Stability against breakup of a biexciton with hole mass 12 and electron mass 1 in a plane

Four point charges move in a continuous plane, with H = Σ pᵢ²/2mᵢ + Σᵢ<ⱼ qᵢqⱼ/rᵢⱼ and ħ = 1. Particles 1 to 4 have charges +1, +1, −1, −1 and masses 12, 12, 1, 1. E is the bottom of the spectrum, at zero total momentum, with identical particles symmetric in space. Labels such as 13 name groups of particles. Is there a bound state, and by how much?

All bounds are rounded outwards (lower ones down, upper ones up), with T and the required −V rounded up. Percentages come from the printed numbers and, except the first trial function's, are rounded down.

By the HVZ theorem the continuum starts at the lowest breakup into two fragments. A trial energy proves binding only against lower bounds on those. A fragment with no attraction counts as 0, and a pair with attraction −g/r and ν = 1/mᵢ + 1/mⱼ has −2g²/ν. Triples are bounded below by a verified local energy (Barta) or by their pairs. Upper bounds come from Gaussians or from their own breakups. Rounded outwards:
13, 14, 23, 24: g = 1, ν = 13/12, energy [−1.8462, −1.8461]
123, 124: [−2.2765, −2.2631], at least 22% below its pair 13
134, 234: [−2.0758, −2.0616], at least 11% below its pair 13

The breakups, up to symmetry, are:
fragments | their charges | energy
13 + 24 | 0, 0 | [−3.6924, −3.6922]
123 + 4 | +1, −1 | [−2.2765, −2.2631]
134 + 2 | −1, +1 | [−2.0758, −2.0616]
12 + 34 | +2, −2 | 0
The lowest is 13 + 24.

A first trial function is exp(−Σ aᵢⱼrᵢⱼ²), with a₁₃ = a₁₄ = a₂₃ = a₂₄ = 0.57 and the rest zero. Its kinetic energy is Σaν ≈ (4 × 0.57 × 13/12) ≈ 2.47. Each ⟨1/r⟩ is √(2π/Ω), where Ω is the pair's resistance in a network of conductances aᵢⱼ: Ω₁₂ = 1.754, Ω₁₃ = Ω₁₄ = Ω₂₃ = Ω₂₄ = 1.316, Ω₃₄ = 1.754. The potential energy is 1.893 − 4 × 2.185 + 1.893 ≈ −4.95. The total, about −2.48, is 33% short of −3.6924.

Sums of such Gaussians, symmetrized and with every aᵢⱼ locally optimized as a random search adds terms, under a growing cap on their widths, give in ball arithmetic the upper bounds U. Margins are relative, and rounded down.
Gaussians | U | margin below −3.6924 | seconds
1 | −3.42 | −7.38% | 0.02
3 | −4.08 | 10.4% | 0.08
8 | −4.28 | 15.9% | 0.3
20 | −4.3201 | 16.9% | 1.1
60 | −4.3269 | 17.1% | 3.1
200 | −4.3273 | 17.1% | 14

U first passes −3.6924 with three Gaussians. The system is bound, by at least 0.634. A separate splitting of H into triples gives E ≥ −5.382, so the binding energy is at most 1.69.

In the last trial state (⟨1/r⟩ is rounded so as to raise the energy, and ⟨r⟩ is uncertified):
pairs | qᵢqⱼ | ⟨1/r⟩ | ⟨r⟩ | ⟨r⟩ of the pair alone
12 | +1 | 1.9006 | 0.664 | –
13, 14, 23, 24 | −1 | 3.0892 | 0.629 | 0.542
34 | +1 | 1.8017 | 0.870 | –
Its potential energy is thus V ≤ −8.6545, and its kinetic energy is found to be T ≤ 3.0659/m₁ + 3.0659/m₂ + 1.9082/m₃ + 1.9082/m₄. For other masses the same state, best dilated, gives E ≤ −V²/(4T). That proves binding if it's below each breakup whose fragments don't have opposite charges, since a 1/r tail binds any that do. For example:
change | T | E ≤ | those breakups ≥ | verdict
m₁ × 0.8 | 4.3913 | −4.264 | −3.658 (13 + 24) | bound
m₁ × 1.25 | 4.2763 | −4.378 | −3.722 (13 + 24) | bound
m₃ × 0.8 | 4.8045 | −3.897 | −3.347 (13 + 24) | bound
m₃ × 1.25 | 3.9458 | −4.745 | −4.111 (13 + 24) | bound
m₁ and m₂ × 0.8 | 4.4552 | −4.202 | −3.623 (13 + 24) | bound
m₁ and m₂ × 1.25 | 4.2252 | −4.431 | −3.750 (13 + 24) | bound
m₃ and m₄ × 0.8 | 5.2815 | −3.545 | −3.000 (13 + 24) | bound
m₃ and m₄ × 1.25 | 3.5642 | −5.253 | −4.529 (13 + 24) | bound
At the original masses it's enough that −V ≥ 7.9947 > √(4 × 4.3274 × 3.6924). The repulsions add up to at most 3.703 and can only raise thresholds, so they could all be 17% stronger.